CO¹³⁺ at a bond length of 0.3 in a magnetic field of 40, m = −1: a lower bound from the local energy, built term by term

An electron moves around two fixed nuclei on the z axis: A, of charge 8, at z = −0.15, and B, of charge 6, at z = 0.15. Its distances are a from A, b from B and ρ from the axis. A magnetic field of strength 40 is parallel to z. In the symmetric gauge, and with spin left out, it adds 40²/8 times the squared distance from the axis, and 40/2 times the angular momentum about it. E is the lowest level with angular momentum −1 about the z axis. In atomic units, without the constant Coulomb energy between A and B,
  H = −∇²/2 + V, with V = −8/a − 6/b − 20 + 200ρ².
A large variational calculation gives E ≈ −22.4783 (computed), and the continuum for this symmetry starts at 20. The task is to prove a lower bound without a basis set.

Use the prolate spheroidal coordinates λ = 10(a + b)/3 and μ = 10(a − b)/3, and let p = λ² − μ², so that λ ≥ 1, −1 ≤ μ ≤ 1 and V = 9(1 − μ²)(λ² − 1)/2 − 20 − 280λ/(3p) + 40μ/(3p). The lowest state is unique and has no nodes beyond those that its symmetry forces, so it is χ times a function of λ and μ, where χ = x − iy. As ∇²χ = 0, ∇²(χf) = χΔf, where Δf = ∇²f + 2∇χ·∇f/χ. Then
  |∇λ|² = 400(λ² − 1)/(9p), |∇μ|² = 400(1 − μ²)/(9p), ∇λ·∇μ = 0, Δλ = 1600λ/(9p), Δμ = −1600μ/(9p).

The local energy of φ = χ exp(−S) is
  W = Hφ/φ = V + ΔS/2 − |∇S|²/2.
For any state ψ of this form, integration by parts gives ⟨ψ|H − W|ψ⟩ = ∫|∇ψ − ψ∇φ/φ|²/2 ≥ 0, so E ≥ inf W (Barta's inequality). Here S must be finite inside the region. It may have cusps, but no kink across a surface, which would add a delta function to W. W is concave in the coefficients of S, so optimizing them is a convex problem with one constraint for each configuration, and only a few constraints are active. Adding a multiple of f to S changes W at the rate Δf/2 − ∇S·∇f. It can raise the best bound by at most its coefficient times the sum of these rates, weighted by the active constraints' Lagrange multipliers. Limits are for ε → 0⁺. Where W diverges, the constraint is that its leading coefficient is not negative, and the rates are those of that coefficient. The rates use the printed coefficients. Multipliers and optimized values are only computed. The multipliers add up to 1, apart from those where W diverges, and negligible ones are left out. “Proved” means that W ≥ the bound, with its denominators cleared, was verified rigorously for all configurations by Bernstein subdivision. Proved bounds are rounded down, and the gaps and their percentages come from the bounds and E as printed.

Start with S = αλ + βμ, for which
  W = −200α²(λ² − 1)/(9p) − 200β²(1 − μ²)/(9p) + 9(1 − μ²)(λ² − 1)/2 − 20 + 40(20α − 21)λ/(9p) + 40(3 − 20β)μ/(9p).
With β = 0.15 and α = 1.05, E ≥ −45 is proved, which leaves a gap of 23 to the computed E.
At the optimum, the active constraints are:
  (1) λ = 3, μ = 1 (on the axis, 0.30 from B): W = −200α²/9 + 100α/3 − 100β/9 − 160/3, multiplier 1
  (2) λ = 1, μ = ε − 1 (at A): εW → 400α/9 + 400β/9 − 160/3, multiplier 0.28
  (3) λ = 1 + ε, μ = 1 (at B): εW → 400α/9 − 400β/9 − 40, multiplier 0.025
Constraint (1) lies on μ = 1, where
  W = −200α²/9 − 20 + 40(3 − 20β)/(9(λ² − 1)) + 40(20α − 21)λ/(9(λ² − 1)).

Each new term comes from a scan of simple ones, with constants sized from the variational wave function. Every candidate in turn is added, with all the coefficients roughly optimized, and one is picked by how much of the gap it closes, with a penalty for a long Δf. The other candidates shown are sampled afterwards, favouring those that gain, but leaving out any that beat it or nearly tie. Pairs of the candidates shown are tried too, though some may be skipped. A pair is kept only if it looks clearly better than those tried that include the term picked and have no tiny coefficient. The search also tries dropping a term that it added earlier, or changing any constant in it. These tries are reported only when they are adopted.

Round 1. About 80 candidates are tried for a term γf, including these:
  f = μ²/(5 + λ), Δf = (800(1 − 5μ²)/(5 + λ) − 1600λμ²/(5 + λ)² + 800μ²(λ² − 1)/(5 + λ)³)/(9p).
  f = λμ⁴, Δf = 1600λ(μ² − 2μ⁴)/(3p).
  f = ln(0.5 + λ + μ), Δf = (1600(λ − μ)/(0.5 + λ + μ) + 400(μ² − λ²)/(0.5 + λ + μ)²)/(9p).
  f = μ²/λ, Δf = 800(1/λ − μ²/λ³ − 6μ²/λ)/(9p).
  f = (1 − μ²)(λ² − 1), Δf = 3200/9.
  f = λ²(1 − μ²), Δf = −800(1 − 4λ² − μ²)/(9p).
  f = λ(1 − μ²)(λ² − 1)/(1 + λ), Δf = −800(1 + λ − 4λ² − μ² + 3λμ²)/(9(λ² − μ²)).
With all the coefficients optimized again:
  f | rates at (1), (2), (3) | weighted sum | best γ | bound
  μ²/(5 + λ) | −2.5, −16, −16 | −7.4 | −1.0 | −40.6
  λμ⁴ | −150, −130, −130 | −190 | −0.33 | −36.0
  ln(0.5 + λ + μ) | −6.5, 180, 0 | 44 | no gain (meaning under about 1% of what is left to gain)
  μ²/λ | −4.3, −130, −130 | −44 | −0.24 | −42.0
  (1 − μ²)(λ² − 1) | 180, 0, 0 | 180 | 0.11 | −26.1
  λ²(1 − μ²) | 200, 89, 89 | 230 | 0.10 | −25.2
  λ(1 − μ²)(λ² − 1)/(1 + λ) | 130, 0, 0 | 130 | 0.15 | −26.5
Keep λ²(1 − μ²), so that S = αλ + βμ + γλ²(1 − μ²).
With γ = 0.11, β = 0.24 and α = 0.95, E ≥ −25.3 is proved, which leaves a gap of 2.8.
At the optimum, the active constraints are:
  (1) λ = 2, μ = −0.3 (0.26 from A): multiplier 0.86
  (2) λ = 1.9, μ = 0.5 (0.21 from B): multiplier 0.14

Round 2. About 80 candidates are tried for a term δf, including these:
  f = (1 − μ²)(λ² − 1)/(5 + λ)², Δf = (3200(λ² − μ²)/(5 + λ)² + 6400(λ − λ³ − λμ² + λ³μ²)/(5 + λ)³ + 2400(1 − 2λ² − μ² + λ⁴ + 2λ²μ² − λ⁴μ²)/(5 + λ)⁴)/(9p).
  f = (1 − μ²)(λ² − 1)/(2 + λ), Δf = (3200(λ² − μ²)/(2 + λ) + 3200(λ − λ³ − λμ² + λ³μ²)/(2 + λ)² + 800(1 − 2λ² − μ² + λ⁴ + 2λ²μ² − λ⁴μ²)/(2 + λ)³)/(9p).
  f = μ²/(1 + μ²), Δf = 800(1 − 8μ² − μ⁴)/(9(1 + μ²)³(λ² − μ²)).
  f = μ⁴/λ, Δf = 800(6μ²/λ − μ⁴/λ³ − 15μ⁴/λ)/(9p).
  f = μ⁶, Δf = 800(5μ⁴ − 9μ⁶)/(3p).
  f = μ²/(0.1 + μ²), Δf = (800(1 − 5μ²)/(0.1 + μ²) + 800(9μ⁴ − 5μ²)/(0.1 + μ²)² + 3200(μ⁴ − μ⁶)/(0.1 + μ²)³)/(9p).
With all the coefficients optimized again:
  f | rates at (1), (2) | weighted sum | best δ | bound
  (1 − μ²)(λ² − 1)/(5 + λ)² | −0.58, 0.45 | −0.44 | −4.2 | −23.58
  (1 − μ²)(λ² − 1)/(2 + λ) | −6.0, 6.5 | −4.3 | −0.39 | −23.72
  μ²/(1 + μ²) | 5.0, −6.2 | 3.4 | 0.066 | −25.06
  μ⁴/λ | 2.7, 5.0 | 3.0 | 0.012 | −25.14
  μ⁶ | 1.2, 7.1 | 2.0 | no gain
  μ²/(0.1 + μ²) | −28, −25 | −28 | no gain
Keep (1 − μ²)(λ² − 1)/(5 + λ)², so that S = αλ + βμ + γλ²(1 − μ²) + δ(1 − μ²)(λ² − 1)/(5 + λ)².
With δ = −4.2, γ = 0.17, β = 0.22 and α = 1.005, E ≥ −23.62 is proved, which leaves a gap of 1.1.
At the optimum, the active constraints are:
  (1) λ = 2.41, μ = −0.54 (0.28 from A): multiplier 0.74
  (2) λ = 1.26, μ = 0.09 (0.18 from B): multiplier 0.22
  (3) λ = 2.1, μ = 0.7 (0.21 from B): multiplier 0.04

Round 3. About 80 candidates are tried for a term ηf, including these:
  f = ln(2 + μ), Δf = (400(μ² − 1)/(2 + μ)² − 1600μ/(2 + μ))/(9p).
  f = μ²/(1 + λ), Δf = −800(6μ² − 1)/(9(1 + λ)(λ² − μ²)).
  f = (1 − μ²)(λ² − 1)/λ², Δf = 800(3/λ⁴ + 2/λ² − 3μ²/λ⁴ − 1 − 6μ²/λ² + 5μ²)/(9p).
  f = ln(2 + λ²μ²), Δf = −800(λ²μ² − 2)/(9(2 + λ²μ²)²).
  f = ln(2 + λ² − μ²), Δf = (1600(λ² − μ² − λ⁴ + μ⁴)/(2 + λ² − μ²)² − 800(2 − 5λ² − 5μ²)/(2 + λ² − μ²))/(9p).
With all the coefficients optimized again:
  f | rates at (1), (2), (3) | weighted sum | best η | bound
  ln(2 + μ) | 1.1, −8.1, −5.4 | −1.2 | −0.43 | −23.15
  μ²/(1 + λ) | 1.2, 11, −3.5 | 3.2 | 0.12 | −23.23
  (1 − μ²)(λ² − 1)/λ² | −5.5, 22, 7.0 | 1.1 | no gain
  ln(2 + λ²μ²) | −11, 21, −20 | −4.3 | −0.034 | −23.50
  ln(2 + λ² − μ²) | −13, 29, −1.2 | −3.3 | −0.17 | −23.08
Keep ln(2 + λ² − μ²), so that S = αλ + βμ + γλ²(1 − μ²) + δ(1 − μ²)(λ² − 1)/(5 + λ)² + η ln(2 + λ² − μ²).
With η = −0.17, δ = −4.2, γ = 0.172, β = 0.186 and α = 1.103, E ≥ −23.09 is proved, which leaves a gap of 0.61.
At the optimum, the active constraints are:
  (1) λ = 2.07, μ = −0.56 (0.23 from A): multiplier 0.64
  (2) λ = 3.4, μ = −0.35 (0.46 from A): multiplier 0.15
  (3) λ = 1.61, μ = 0.75 (0.13 from B): multiplier 0.13
  (4) λ = 1.35, μ = 0.02 (0.20 from B): multiplier 0.08

Round 4. About 70 candidates are tried for a term ζf, including these:
  f = 1/(0.5 + λ + μ), Δf = (1600(μ − λ)/(0.5 + λ + μ)² + 800(λ² − μ²)/(0.5 + λ + μ)³)/(9p).
  f = 1/(5 + λ + μ), Δf = (1600(μ − λ)/(5 + λ + μ)² + 800(λ² − μ²)/(5 + λ + μ)³)/(9p).
  f = μ/(5 + λ), Δf = (−1600μ/(5 + λ) − 1600λμ/(5 + λ)² + 800μ(λ² − 1)/(5 + λ)³)/(9p).
  f = 1/λ², Δf = −800(3/λ⁴ + 1/λ²)/(9p).
  f = μ²/λ.
With all the coefficients optimized again:
  f | rates at (1), (2), (3), (4) | weighted sum | best ζ | bound
  1/(0.5 + λ + μ) | 3.9, 4.9, 1.7, −3.7 | 3.2 | 0.011 | −23.04
  1/(5 + λ + μ) | 0.012, 0.85, 0.087, −0.73 | 0.088 | 3.4 | −22.93
  μ/(5 + λ) | 0.97, −0.40, −5.2, −0.86 | −0.18 | −0.87 | −23.00
  1/λ² | 6.2, 3.4, 0.058, −16 | 3.2 | no gain
  μ²/λ | 1.1, 1.9, −25, 18 | −0.82 | no gain
Keep 1/(5 + λ + μ), so that S = αλ + βμ + γλ²(1 − μ²) + δ(1 − μ²)(λ² − 1)/(5 + λ)² + η ln(2 + λ² − μ²) + ζ/(5 + λ + μ).
With ζ = 3.4, η = −0.13, δ = −3.5, γ = 0.162, β = 0.267 and α = 1.145, E ≥ −22.94 is proved, which leaves a gap of 0.46.
At the optimum, the active constraints are:
  (1) λ = 2.85, μ = −0.44 (0.36 from A): multiplier 0.39
  (2) λ = 1.54, μ = −0.45 (0.16 from A): multiplier 0.34
  (3) λ = 1.99, μ = 0.72 (0.19 from B): multiplier 0.27
  (4) λ = 1, μ = ε − 1 (at A): εW → 400α/9 + 400β/9 + 800γ/9 − 32ζ/9 + 800η/9 − 160/3, multiplier 0.0035

Round 5. About 70 candidates are tried for a term κf, including these:
  f = ln(0.5 + λ + μ).
  f = μ²/λ², Δf = 800(1/λ² − 3μ²/λ⁴ − 6μ²/λ²)/(9p).
  f = μ⁶.
  f = λμ³, Δf = 800λ(3μ − 7μ³)/(9p).
  f = μ³, Δf = 800(μ − 3μ³)/(3p).
  f = μ²/λ.
  f = μ⁴/λ², Δf = 800(2μ²/λ² − μ⁴/λ⁴ − 5μ⁴/λ²)/(3p).
With all the coefficients optimized again:
  f | rates at (1), (2), (3), (4) | weighted sum | best κ | bound
  ln(0.5 + λ + μ) | −13.1, 17.6, −5.45, 178 | 0.027 | no gain
  μ²/λ² | 1.4, 2.0, −1.3, −180 | 0.25 | no gain
  μ⁶ | 2.5, 8.7, 6.2, −270 | 4.7 | 0.0030 | −22.92
  λμ³ | −14, −25, −21, 89 | −19 | −0.0099 | −22.81
  μ³ | −5.7, −15, −12, 130 | −10 | −0.010 | −22.86
  μ²/λ | 2.5, 2.6, −6.9, −130 | −0.46 | −0.024 | −22.92
  μ⁴/λ² | 0.80, 6.5, 0.33, −270 | 1.7 | no gain
Keep λμ³, so that S = αλ + βμ + γλ²(1 − μ²) + δ(1 − μ²)(λ² − 1)/(5 + λ)² + η ln(2 + λ² − μ²) + ζ/(5 + λ + μ) + κλμ³.
With κ = −0.01, ζ = 3, η = −0.13, δ = −3.73, γ = 0.165, β = 0.253 and α = 1.139, E ≥ −22.83 is proved, which leaves a gap of 0.35.

In all, S = 1.139λ + 0.253μ + 0.165λ²(1 − μ²) − 3.73(1 − μ²)(λ² − 1)/(5 + λ)² − 0.13 ln(2 + λ² − μ²) + 3/(5 + λ + μ) − 0.01λμ³
gives E ≥ −22.83. The gap is 1.6% of the first one, and 0.83% of the binding energy. Optimized, all the terms give −22.81, and leaving out one that was added earlier would give:
  without λ²(1 − μ²): −29.5
  without (1 − μ²)(λ² − 1)/(5 + λ)²: −24.47
  without ln(2 + λ² − μ²): −23.14
  without 1/(5 + λ + μ): −23.02